Lowest energy at 5/2 flux quanta per cell in a rectangular lattice with plane group p2mm

A spinless charge in the infinite plane has H = (−i∇ − A)² + V, with

V = 0.3 C₁ + 0.3 C₂
C₁ = cos x
C₂ = cos 2x cos y

The coordinates are the phases bᵢ·r of the cell's reciprocal basis, so ∇² = ∂x² + 2∂y², with energies in units of ħ²b₁²/2m. Reciprocal vectors G = (h, j) have integer entries, and |G|² = h² + 2j². Lengths are in units of 1/b₁. The field B = curl A is uniform, and B times the cell's area is 2π × 5/2. Bound the bottom E₀ of the spectrum.

Bounds are rounded outwards (lower ones down, upper ones up) unless marked ≈, and the factors exp(−X/2) and √(1 − exp(−X)) below are rounded up. Percentages come from the printed numbers.

The cell's area is 4π²/√2, so B ≈ 0.5626977, and without V the Landau levels are (2n + 1)B. Term by term, V ≥ v = −(0.3×1 + 0.3×1) = −0.6. Hence E₀ ≥ B + v ≥ −0.038. By the diamagnetic inequality, E₀ is also at least its value with no field, which plane waves put above −0.048. To mix the two, let K = (−i∇ − A)² ≥ B and write H = 0.8K + (0.2K + V). The bracket is at least the bottom of −0.2∇² + V, which plane waves put above −0.166. So E₀ ≥ 0.8B − 0.166 ≥ 0.284, better than either.

Let P project on the lowest Landau level. It turns a wave exp(iG·r) into exp(−X/2) times a unitary, with X = |G|²/2B. These are the waves of V and V²:

wave | G² | sum of coefficients' sizes ≤ | X | exp(−X/2) ≤
C₁ | 1 | 1 | 0.889 | 0.642
C₂ | 6 | 1 | 5.33 | 0.070
C₃ = cos x cos y | 3 | 1 | 2.67 | 0.264
C₄ = cos 2x | 4 | 1 | 3.55 | 0.170
C₅ = cos 2y | 8 | 1 | 7.11 | 0.029
C₆ = cos 3x cos y | 11 | 1 | 9.77 | 0.008
C₇ = cos 4x | 16 | 1 | 14.2 | 0.001
C₈ = cos 4x cos 2y | 24 | 1 | 21.3 | 0.001

So ‖PVP‖ ≤ 0.3×0.642 + 0.3×0.07 = 0.2136. Each wave leaks out of the level with amplitude √(1 − exp(−X)), so the squared coupling to higher levels is at most (0.3×0.768 + 0.3×0.998)² ≤ 0.281. It's also at most ‖PV²P‖, and
V² = 0.0675 + 0.09 C₃ + 0.045 C₄ + 0.0225 C₅ + 0.09 C₆ + 0.0225 C₇ + 0.0225 C₈
makes that at most 0.0675 + 0.09×0.264 + 0.045×0.17 + 0.0225×0.029 + 0.09×0.008 + 0.0225×0.001 + 0.0225×0.001 ≤ 0.101. The two blocks of H are at least B − 0.2136 ≥ 0.3490 and 3B + v ≥ 1.0880. The 2×2 matrix with that diagonal and squared coupling 0.101 gives E₀ ≥ 0.231, which is no improvement. From above, the level's Gaussian state damps each wave by exp(−X). Centred at (1, 1)π, where C₁ ≈ −1.00 and C₂ ≈ −1.00, it gives E₀ ≤ 0.438.

The unitaries for (1, 0) and (0, 1) commute up to exp(±2πi × 2/5), so they reduce to 5×5 clock and shift matrices, times phases exp(iθ₁) and exp(iθ₂). Now let P keep N levels. At each θ, Ritz's method gives an upper bound. Any E < (2N + 1)B + v is a lower one if no eigenvalue falls below it on subtracting [PV²P − (PVP)²]/[(2N + 1)B + v − E] (Schur). The best state's energy is stationary in θ, so a grid of half-spacing δ misses it by at most ½Σ|V(G)|(|h| + |j|)²δ² ≈ 1.50δ², an allowance that the lower bounds include.

N | (2N + 1)B + v | E₀ ≥ | E₀ ≤ | width/(B − E₀) | allowance for θ | time
1 | 1.09 | 0.320 | 0.370 | 25% | 0.00020 | 0.6 s
2 | 2.21 | 0.349 | 0.370 | 10% | 0.00020 | 0.6 s
4 | 4.46 | 0.3575 | 0.3619 | 2.2% | 2.3×10⁻⁵ | 2.6 s
8 | 8.97 | 0.35916 | 0.35966 | 0.25% | 2.3×10⁻⁵ | 5.2 s
20 | 22.47 | 0.359253 | 0.359276 | 0.011% | 2.3×10⁻⁵ | 24 s

So 0.359253 ≤ E₀ ≤ 0.359276, and the lattice lowers the energy by between 0.203421 and 0.203445. The lowest level's upper bound alone finds 95% of the proved 0.203421. At other fields:

flux quanta | B | E₀ | B − E₀
0 | 0 | [−0.048, −0.047] | [0.047, 0.048]
2 | 0.4502 | [0.263, 0.264] | [0.186, 0.188]
5/2 | 0.5626977 | [0.359253, 0.359276] | [0.203421, 0.203445]
6 | 1.3505 | [1.074, 1.075] | [0.275, 0.277]